Casimir bounds for Ni₈Cu₂ as a square trapezohedron

Sites 1…8 are Ni²⁺ (s = 1); sites 9, 10 are Cu²⁺ (s = 1/2). H = Σ J Sᵢ·Sⱼ over 16 bonds (model values, cm⁻¹):
J = 40 on 1–9, 2–10, 3–9, 4–10, 5–9, 6–10, 7–9, 8–10
J = 4 on 1–2, 1–8, 2–3, 3–4, 4–5, 5–6, 6–7, 7–8
Bound E₀, the lowest of its 26,244 energies, by splitting H into solvable pieces.

Bounds are rounded outwards (lower ones down, upper ones up). Gaps, the slack and its shares come from the printed numbers.

If H is a sum of pieces, E₀ is at least the sum of their lowest eigenvalues. S(A) sums the spins on the sites A, so S(A)² = Σ s(s+1) + 2Σ Sᵢ·Sⱼ. Two such spins of sizes a and b, coupled to c (written a ⊗ b → c), have S(A)·S(B) = [c(c+1) − a(a+1) − b(b+1)]/2. Images are under the 16 symmetries generated by (2 8)(3 7)(4 6) and (1 2 3 4 5 6 7 8)(9 10).

Minimizing each bond, E₀ ≥ −8×4×1×(1 + 1) − 8×40×(1/2)×(1 + 1) = −384. That would need S₁·S(2,8,9) = −2×2 − 1 = −5, below its minimum −3.5.

A star is a site with some of its neighbours. A linear program shares the couplings among stars:
  38 S₉·S(1,3,5,7) ≥ −38×(1/2)×(4 + 1) = −95; likewise S₁₀·S(2,4,6,8)
  2 S₁·S(2,8,9) ≥ −2×1×(5/2 + 1) = −7 [8 images]
Pairs in several pieces get their full J: 2×2 = 4 on 1–2; 38 + 2 = 40 on 1–9 (and pairs equivalent by symmetry). So E₀ ≥ −2×95 − 8×7 = −246. Bicliques such as S(1,3)·S(2,9) gain nothing.

Any state's mean energy bounds E₀ from above. A collinear state with 2, 4, 6, 8, 9 down satisfies every bond and gives −8×20 − 8×4 = −192. In a coupled state Sᵢ acts as gᵢS(A) (projection theorem), with g = 1 at first. Joining A to B adds the energy K times the product S(A)·S(B), where K = Σ J gᵢgⱼ over the bonds between them:
  Align S(1,3,5,7) to 4: g = 1/4.
  Align S(2,4,6,8) to 4: g = 1/4.
  S(2,4,6,8) with S₁₀, 4 ⊗ 1/2 → 7/2: product (15.75 − 20 − 0.75)/2 = −2.5, K = 4×40×(1/4) = 40, energy −100; g scales by (20 − 2.5)/15.75 = 10/9 and −1/9.
  S(2,4,6,8,10) with S₉, 7/2 ⊗ 1/2 → 4: product (20 − 15.75 − 0.75)/2 = 1.75, K = 0, energy 0; g scales by (15.75 + 1.75)/20 = 7/8 and 1/8.
  S(1,3,5,7) with S(2,4,6,8,9,10), 4 ⊗ 4 → 0: product (0 − 20 − 20)/2 = −20, K = 8×4×(35/144)×(1/4) + 4×40×(1/8)×(1/4) = 125/18, energy −1250/9.
So E₀ ≤ −100 − 1250/9 = −2150/9, with S = 0.

method | certified E₀ | relative gap to −240.30
16 bonds | ≥ −384.00 | 60%
+ 54 stars | ≥ −246.00 | 2.4%
+ 8 bicliques | ≥ −246.00 | 2.4%
+ mixtures of S(A)², S(B)², S(A)·S(B) (0.1 s) | ≥ −246.00 | 2.4%
SDP, ⟨O†O⟩ ≥ 0 for O linear in the spins (7 moments, <0.1 s) | ≥ −455.92 | 90%
SDP, O quadratic (88 moments, <0.1 s) | ≥ −240.60 | 0.12%
collinear | ≤ −192.00 | 20%
coupled | ≤ −238.88 | 0.59%
diagonalization (blocks ≤ 1030, 1 s) | −240.31 to −240.30 | 0

Uncertified ⟨Sᵢ·Sⱼ⟩, averaged over images, in the ground state (coupled state in brackets): −1.291 (−1.215) on 1–2, −0.622 (−0.625) on 1–9. The last split's slack, −240.3 + 246 = 5.7, divides among its pieces by how far their means in that state (from unrounded correlations) exceed their minima:
piece | mean | minimum | share with images
2 S₁·S(2,8,9) | −6.41 | −7 | 83%
38 S₉·S(1,3,5,7) | −94.52 | −95 | 17%

Diagonalization finds S = 0 for the ground state. It puts other total spins, led by 1, above −237.75, so at least 2.55 cm⁻¹ higher.